Cutting planes from counting electrons and coupling spins: 8 electrons in 7 orbitals of acetylene beside the allyl anion, 2.70 Å apart

Acetylene beside the allyl anion, stacked in parallel 2.70 Å apart (atoms 1 to 4 are the first one's). Bond lengths in Å: C1–C2 1.19; C5–C6, C6–C7 1.37; C5–H8 1.08. We keep 8 electrons in 7 localized RHF/6-31G orbitals, and freeze the other 30. Filled in the mean field: 1 = σ(C5–H8), 2 = π(C1–C2), 3 = π(C5–C6), 4 = π(C6–C7). Empty: 5 = πx*(C5–C6–C7), 6 = π*(C1–C2), 7 = σ*(C5–H8).

H = Σ h_pq E_pq + ½ Σ (pq|rs)(E_pq E_rs − δ_qr E_ps), where E_pq = a_p†a_q + b_p†b_q, and a and b annihilate up and down electrons. Our bounds are for this finite model, defined by these rounded integrals, with h_pq = h_qp, (pq|rs) = (qp|rs) = (rs|pq) and all others zero. Repulsion integrals under 4 were replaced by their mean field. All energies are in millihartree.
h11 = −2614, h22 = −1758, h33 = −2189, h44 = −1817, h55 = −1761, h66 = −1397, h77 = −1743, h12 = −3, h13 = 20, h14 = −1, h15 = 12, h16 = −4, h17 = −203, h23 = −12, h24 = −12, h25 = 11, h26 = 26, h34 = −100, h35 = −110, h36 = −15, h45 = 141, h46 = −4, h56 = −11, h67 = 1
(11|11) = 674, (11|22) = 162, (11|33) = 406, (11|44) = 205, (11|55) = 305, (11|66) = 163, (11|77) = 636, (22|22) = 473, (22|33) = 185, (22|44) = 185, (22|55) = 184, (22|66) = 482, (22|77) = 161, (33|33) = 453, (33|44) = 255, (33|55) = 381, (33|66) = 186, (33|77) = 415, (44|44) = 453, (44|55) = 381, (44|66) = 186, (44|77) = 206, (55|55) = 467, (55|66) = 183, (55|77) = 315, (66|66) = 515, (66|77) = 162, (77|77) = 646
(13|13) = 28, (15|15) = 12, (17|17) = 156, (26|26) = 139, (34|34) = 16, (35|35) = 89, (37|37) = 19, (45|45) = 89, (57|57) = 10
(11|16) = 4, (11|26) = −13, (11|34) = −9, (11|35) = 94, (11|36) = 10, (11|45) = −40, (11|56) = 5, (22|13) = −10, (22|15) = −6, (22|17) = 7, (22|25) = 9, (22|35) = −7, (22|36) = −8, (22|45) = −7, (22|46) = 8, (33|17) = 86, (33|25) = −5, (33|26) = −13, (33|34) = 11, (33|35) = 55, (33|36) = 8, (33|45) = −65, (33|56) = 5, (44|17) = 18, (44|25) = −5, (44|26) = 13, (44|34) = 11, (44|35) = −65, (44|45) = 55, (44|46) = −8, (44|56) = −5, (55|17) = 58, (55|23) = 4, (55|24) = 4, (55|25) = −7, (55|34) = 36, (55|35) = −49, (55|36) = 5, (55|45) = −49, (55|46) = −5, (66|13) = −10, (66|15) = −6, (66|17) = 8, (66|23) = −4, (66|24) = −4, (66|25) = 9, (66|35) = −5, (66|36) = −9, (66|45) = −5, (66|46) = 9, (77|16) = 4, (77|26) = −13, (77|34) = −7, (77|35) = 96, (77|36) = 10, (77|45) = −44, (77|56) = 6
(13|14) = −4, (13|15) = 18, (13|37) = 19, (13|57) = 14, (15|37) = 13, (15|57) = 9, (17|35) = 31, (17|45) = −16, (23|26) = −4, (24|26) = 4, (26|35) = −7, (26|45) = 7, (26|56) = 5, (34|35) = −27, (34|45) = −27, (35|36) = 4, (35|45) = 8, (37|57) = 13, (45|46) = −4

How far can a lower bound on the energy E of the lowest singlet be raised by linear inequalities that can be derived by hand, with no new matrix conditions? The variational 2-RDM (two-electron reduced density matrix) lower bound, or bootstrap, is a semidefinite program. Its unknowns are the one- and two-body moments (expectation values), and it minimizes ⟨H⟩ under conditions that the true state meets. The moments that it finds, the minimizer, need not be those of any state. They can be taken real, and averaged over spin rotations. We start with the sum rules ⟨N⟩ = 8, ⟨E_pq N⟩ = 8⟨E_pq⟩ and ⟨S²⟩ = 0, and with ⟨O†O⟩ ≥ 0 for every O that removes two electrons (the P condition), adds two (Q) or moves one (G). At each step we try several further conditions, and keep the cheapest that gains at least half as much as the best.

For orbital 1, say, n1 = E11, m1 = 2 − n1, S1 is its spin, and z1, s1 and d1 project on zero, single and double occupation. A configuration lists the number of electrons in each orbital. The upper bound comes from a trial state, here the lowest singlet eigenvector, at −9258.114. Its main configurations, with their weights rounded down, are 2222000 94.0%, 2022020 2.8%, 2220200 0.98%, 2202200 0.97%, 0222002 0.70%, 1212101 0.14%. Numbers are computed in floating point unless they are called proved. Proved bounds are rounded outwards. Unproved energies and gains can be off by 1 in their last digit, as we round them so that they add up. Working uses the printed numbers, an expectation value given without working uses the unrounded moments, and a 0 may be a small number rounded.

Step 1. P, Q and G give −9260.572, which leaves a gap of 2.458. We show a few of the moments, rounded, in units of 10⁻⁴. We mostly pick ones that differ a lot from the trial state's, or that a test below depends on.
moment | meaning | trial state | minimizer
d7 | σ*(C5–H8) doubly occupied | 75 | 89
m2n5 | holes in π(C1–C2) times electrons in πx*(C5–C6–C7) | 30 | 556
m3n5 | holes in π(C5–C6) times electrons in πx*(C5–C6–C7) | 428 | 511
m3n7 | holes in π(C5–C6) times electrons in σ*(C5–H8) | 24 | 119
n5n6 | electrons in πx*(C5–C6–C7) times electrons in π*(C1–C2) | 31 | 621
S3·S7 | spin correlation of π(C5–C6) and σ*(C5–H8) | 3 | 7
E54² | a pair from π(C6–C7) to πx*(C5–C6–C7) | −2003 | −2135
Against the trial state, the minimizer changes the terms of H that move no electrons by +2.96. Among the others, it saves most on moving a pair from π(C6–C7) to πx*(C5–C6–C7) (−1.18), then a pair from π(C5–C6) to πx*(C5–C6–C7) (−1.05), then a pair from σ(C5–H8) to σ*(C5–H8) (−0.85).
With K = n5 + n6 + n7 electrons excited, ⟨K(K − 1)⟩/⟨K⟩ would be 1 for double excitations alone. It is 1.07 in the trial state and 2.26 in the minimizer, whose excitations come in larger bunches.

To find the numbered tests, we scan thousands of simple inequalities at the minimizer, and pick a few that it breaks, favouring short ones with a large estimated gain.

(1) W = S5·S7 − 3 S3·S7 vanishes unless σ*(C5–H8) has an unpaired electron. If only orbital 5 has one too, W ≥ −¾, and if only 3 has, W ≥ −¾. If both have, W is −½ in the quartet and ½ ± ½√13 in the doublets. So, rounding down, W ≥ −(11/8) s7.
⟨(11/8) s7 + S5·S7 − 3 S3·S7⟩ = (11/8)(11) + (−8) − 3(7) ≈ −13.9, which is impossible. The trial state gives 7.7. Mixing in 13.9/21.6 ≈ 64% of the trial state would repair it, so alone it can close at most that much of the gap.

(2) X = m3 + m4 − n5, or 4 less the electrons in π(C5–C6), π(C6–C7) and πx*(C5–C6–C7), takes integer values, so X² ≥ X.
⟨X⟩ = ⟨m3 + m4 − n5⟩ = 263 + 256 − 480 = 39
⟨X²⟩ = ⟨m3 + m4 + n5 + 2 z3 + 2 z4 + 2 d5 + 2 m3m4 − 2 m3n5 − 2 m4n5⟩ = 263 + 256 + 480 + 2(124) + 2(120) + 2(227) + 2(57) − 2(511) − 2(502) = 29
⟨½X(X − 1)⟩ = ½(29) − ½(39) = −5, which is impossible. The trial state gives 2. So alone it can close at most 5/7 ≈ 71% of the gap.

(3) An odd number of electrons in σ(C5–H8), π(C5–C6) and σ*(C5–H8) leaves a net spin. With Y = m1 + m3 − n7 − 1 and T = S1 + S3 + S7, Y + 2Tz is odd, so its square is at least 1, and averaging over rotations gives 3Y² + 4T² ≥ 3.
⟨Y²⟩ = ⟨1 − m1 − m3 + 3 n7 + 2 z1 + 2 z3 + 2 d7 + 2 m1m3 − 2 m1n7 − 2 m3n7⟩ = 10000 − 178 − 263 + 3(188) + 2(81) + 2(124) + 2(89) + 2(59) − 2(347) − 2(119) = 9897
⟨T²⟩ = ⟨¾ s1 + ¾ s3 + ¾ s7 + 2 S1·S3 + 2 S1·S7 + 2 S3·S7⟩ = ¾(16) + ¾(14) + ¾(11) + 2(−8) + 2(−8) + 2(7) = 12.75
⟨3Y² + 4T² − 3⟩ = 3(9897) + 4(12.75) − 30000 = −258, which is impossible. The trial state gives 0.6.

A triangle inequality says that the probabilities of an occupation pattern on three spin orbitals and of its opposite have a nonnegative sum.
A condition's cost is its number of Lagrange multipliers: one for an equation or inequality, and r(r + 1)/2 for each spin block with r rows, which makes 3724 for P, Q and G. Its gain is the rise in the bound when we add it and solve again.
condition | cost | gain
(1) alone | 1 | 0.036
(2) alone | 1 | 0.016
(3) alone | 1 | 0.138
(2) for every choice of orbitals | 35 | 0.016
(3) for every choice of orbitals | 35 | 0.335
(1) for every choice of orbitals | 210 | 0.043
all triangle inequalities | 728 | 0.468
We keep (3) for every choice of orbitals, and the gap falls to 2.123.

Step 2. The unit is now 10⁻⁵.
moment | meaning | trial state | minimizer
m2n6 | holes in π(C1–C2) times electrons in π*(C1–C2) | 11754 | 11890
m3n7 | holes in π(C5–C6) times electrons in σ*(C5–H8) | 240 | 1031
n5n6 | electrons in πx*(C5–C6–C7) times electrons in π*(C1–C2) | 311 | 5330
S3·S7 | spin correlation of π(C5–C6) and σ*(C5–H8) | 32 | 95
E53² | a pair from π(C5–C6) to πx*(C5–C6–C7) | −19874 | −20896
⟨K(K − 1)⟩/⟨K⟩ is 2.17, against 1.07 in the trial state.

(4) X = n6 − m2, the electrons in π(C1–C2) and π*(C1–C2) less 2, takes integer values, so X² ≥ X.
⟨X⟩ = ⟨n6 − m2⟩ = 6293 − 5960 = 333
⟨X²⟩ = ⟨m2 + n6 + 2 z2 + 2 d6 − 2 m2n6⟩ = 5960 + 6293 + 2(2946) + 2(2937) − 2(11890) = 239
⟨½X(X − 1)⟩ = ½(239) − ½(333) = −47, which is impossible. The trial state gives 0.9.

(5) The spin of π(C5–C6) can couple to σ*(C5–H8) only while that holds one electron, and S3·S7 is −¾ in a singlet and ¼ in a triplet. So S3·S7 ≤ ¼ s7.
⟨¼ s7 − S3·S7⟩ = ¼(149) − 95 ≈ −58, which is impossible. The trial state gives 17.6. So alone it can close at most 58/75.6 ≈ 77% of the gap.

(6) An odd number of electrons in σ(C5–H8), π(C5–C6) and σ*(C5–H8) leaves a net spin. With Y = m1 + m3 − n7 − 1 and T = S1 − S3 + S7, Y + 2Tz is odd, so 3Y² + 4T² ≥ 3.
⟨Y²⟩ = ⟨1 − m1 − m3 + 3 n7 + 2 z1 + 2 z3 + 2 d7 + 2 m1m3 − 2 m1n7 − 2 m3n7⟩ = 100000 − 1792 − 2691 + 3(1867) + 2(818) + 2(1225) + 2(859) + 2(801) − 2(3475) − 2(1031) = 99512
⟨T²⟩ = ⟨¾ s1 + ¾ s3 + ¾ s7 − 2 S1·S3 + 2 S1·S7 − 2 S3·S7⟩ = ¾(155) + ¾(242) + ¾(149) − 2(−43) + 2(−74) − 2(95) = 157.5
⟨3Y² + 4T² − 3⟩ = 3(99512) + 4(157.5) − 300000 = −834, which is impossible. The trial state gives 1035. So alone it can close at most 834/1869 ≈ 45% of the gap.

condition | cost | gain
(4) alone | 1 | 0.045
(5) alone | 1 | 0.056
(6) alone | 1 | 0.046
(4), (5) and (6) | 3 | 0.106
(4) for every choice of orbitals | 21 | 0.052
(5) for every choice of orbitals | 42 | 0.087
(6) for every choice of orbitals | 105 | 0.049
(1) for every choice of orbitals | 210 | 0.067
all triangle inequalities | 728 | 0.133
We keep (4), (5) and (6), and the gap falls to 2.017.

Step 3. The unit is now 10⁻⁴.
moment | meaning | trial state | minimizer
d7 | σ*(C5–H8) doubly occupied | 75 | 87
m2n5 | holes in π(C1–C2) times electrons in πx*(C5–C6–C7) | 30 | 498
n5n6 | electrons in πx*(C5–C6–C7) times electrons in π*(C1–C2) | 31 | 568
S1·S5 | spin correlation of σ(C5–H8) and πx*(C5–C6–C7) | 3 | 11
E53² | a pair from π(C5–C6) to πx*(C5–C6–C7) | −1987 | −2099
⟨K(K − 1)⟩/⟨K⟩ is 2.30, against 1.07 in the trial state.

(7) An odd number of electrons in π(C1–C2), πx*(C5–C6–C7) and π*(C1–C2) leaves a net spin. With Y = m2 + n5 − n6 − 1 and T = S2 + S5 + S6, Y + 2Tz is odd, so 3Y² + 4T² ≥ 3.
⟨Y²⟩ = ⟨1 − m2 − n5 + 3 n6 + 2 z2 + 2 d5 + 2 d6 + 2 m2n5 − 2 m2n6 − 2 n5n6⟩ = 10000 − 595 − 473 + 3(623) + 2(295) + 2(221) + 2(295) + 2(498) − 2(1185) − 2(568) = 9913
⟨T²⟩ = ⟨¾ s2 + ¾ s5 + ¾ s6 + 2 S2·S5 + 2 S2·S6 + 2 S5·S6⟩ = ¾(5) + ¾(31) + ¾(33) + 2(−2) + 2(−3) + 2(−9) = 23.75
⟨3Y² + 4T² − 3⟩ = 3(9913) + 4(23.75) − 30000 = −166, which is impossible. The trial state gives 8.4.

(8) The spin of σ*(C5–H8) can't pair fully with σ(C5–H8) and πx*(C5–C6–C7) at once. They have spin j ≤ 1, and its product with a spin ½ is at least −(j + 1)/2. So S7·(S1 + S5) ≥ −s7.
⟨s7 + S1·S7 + S5·S7⟩ = 11 + (−7) + (−10) = −6, which is impossible. The trial state gives 1.5. So alone it can close at most 6/7.5 ≈ 80% of the gap.

(9) The spin of πx*(C5–C6–C7) can couple to σ(C5–H8) only while that holds one electron. So S1·S5 ≤ ¼ s1.
⟨¼ s1 − S1·S5⟩ = ¼(17) − 11 = −6.75, which is impossible. The trial state gives 1.5. So alone it can close at most 6.75/8.25 ≈ 82% of the gap.

condition | cost | gain
(7) alone | 1 | 0.058
(8) alone | 1 | 0.010
(9) alone | 1 | 0.025
(7), (8) and (9) | 3 | 0.061
(9) for every choice of orbitals | 42 | 0.026
(7) for every choice of orbitals | 105 | 0.064
(8) for every choice of orbitals | 105 | 0.010
(1) for every choice of orbitals | 210 | 0.018
all triangle inequalities | 728 | 0.064
We keep (7) alone, and the gap falls to 1.959.

Step 4. The unit is now 10⁻⁵.
moment | meaning | trial state | minimizer
z1 | σ(C5–H8) empty | 744 | 802
m1n7 | holes in σ(C5–H8) times electrons in σ*(C5–H8) | 3163 | 3464
m2n5 | holes in π(C1–C2) times electrons in πx*(C5–C6–C7) | 297 | 4927
n5n6 | electrons in πx*(C5–C6–C7) times electrons in π*(C1–C2) | 311 | 5509
E53² | a pair from π(C5–C6) to πx*(C5–C6–C7) | −19874 | −20833
Against the trial state, the minimizer changes the terms of H that move no electrons by +3.05. Among the others, it saves most on moving a pair from π(C5–C6) to πx*(C5–C6–C7) (−0.85), then a pair from σ(C5–H8) to σ*(C5–H8) (−0.85), then a pair from π(C6–C7) to πx*(C5–C6–C7) (−0.76).
⟨K(K − 1)⟩/⟨K⟩ is 2.25, against 1.07 in the trial state.

(10) X = n7 − m1, the electrons in σ(C5–H8) and σ*(C5–H8) less 2, takes integer values, so X² ≥ X.
⟨X⟩ = ⟨n7 − m1⟩ = 1880 − 1783 = 97
⟨X²⟩ = ⟨m1 + n7 + 2 z1 + 2 d7 − 2 m1n7⟩ = 1783 + 1880 + 2(802) + 2(850) − 2(3464) = 39
⟨½X(X − 1)⟩ = ½(39) − ½(97) = −29, which is impossible. The trial state gives 19.5. So alone it can close at most 29/48.5 ≈ 60% of the gap.

(11) An odd number of electrons in π(C1–C2), πx*(C5–C6–C7) and π*(C1–C2) leaves a net spin. With Y = m2 + n5 − n6 − 1 and T = S2 + 2 S3 + S5 + S6, Y + 2Tz is odd, so 3Y² + 4T² ≥ 3.
⟨Y²⟩ = ⟨1 − m2 − n5 + 3 n6 + 2 z2 + 2 d5 + 2 d6 + 2 m2n5 − 2 m2n6 − 2 n5n6⟩ = 100000 − 5949 − 4676 + 3(6246) + 2(2951) + 2(2201) + 2(2952) + 2(4927) − 2(11853) − 2(5509) = 99451
⟨T²⟩ = ⟨¾ s2 + 3 s3 + ¾ s5 + ¾ s6 + 4 S2·S3 + 2 S2·S5 + 2 S2·S6 + 4 S3·S5 + 4 S3·S6 + 2 S5·S6⟩ = ¾(47) + 3(252) + ¾(274) + ¾(342) + 4(21) + 2(−41) + 2(−29) + 4(−57) + 4(−175) + 2(27) ≈ 323
⟨3Y² + 4T² − 3⟩ = 3(99451) + 4(323) − 300000 = −355, which is impossible. The trial state gives 1116. So alone it can close at most 355/1471 ≈ 24% of the gap.

condition | cost | gain
(10) alone | 1 | 0.032
(11) alone | 1 | 0.010
(10) for every choice of orbitals | 21 | 0.032
(9) for every choice of orbitals | 42 | 0.004
all triangle inequalities | 728 | 0.006
We keep (10) alone, and the gap falls to 1.927.

One more scan finds no promising inequality that differs much from the earlier tests, so we stop.

Erdahl's T1 condition is ⟨O†O + OO†⟩ ≥ 0 for any sum O of products of three annihilators. The three-body terms cancel. T2 is like T1, but for products of a creator followed by two annihilators. T2′ extends T2 by letting each of its two squares add its own single annihilators, on any of the same orbitals, to O.
These four additions cost 40, and close 22% of the gap. Leaving out each addition in turn would lose 0.201, 0.176, 0.083 and 0.032. For comparison, P, Q and G would leave 0.346 with all of T1 at a cost of 6958, or 0.020 with all of T2′ at a cost of 74781. On top of all of T2′, our inequalities would add next to nothing.

For the conditions that we kept, the Lagrange multipliers write H as a constant plus terms with nonnegative expectation values (a sum-of-squares certificate, too long to print). Rounding them and the trial state, checking in exact arithmetic and rounding the result outwards proves −9260.041 ≤ E ≤ −9258.113.
Evaluating the certificate in the trial state shows where the remaining gap is, rounded so as to add up: 0.164 in P, 0.257 in Q, 1.287 in G, 0.059 in (3) for every choice of orbitals, 0.113 in (4), (5) and (6), 0.006 in (7) and 0.041 in (10).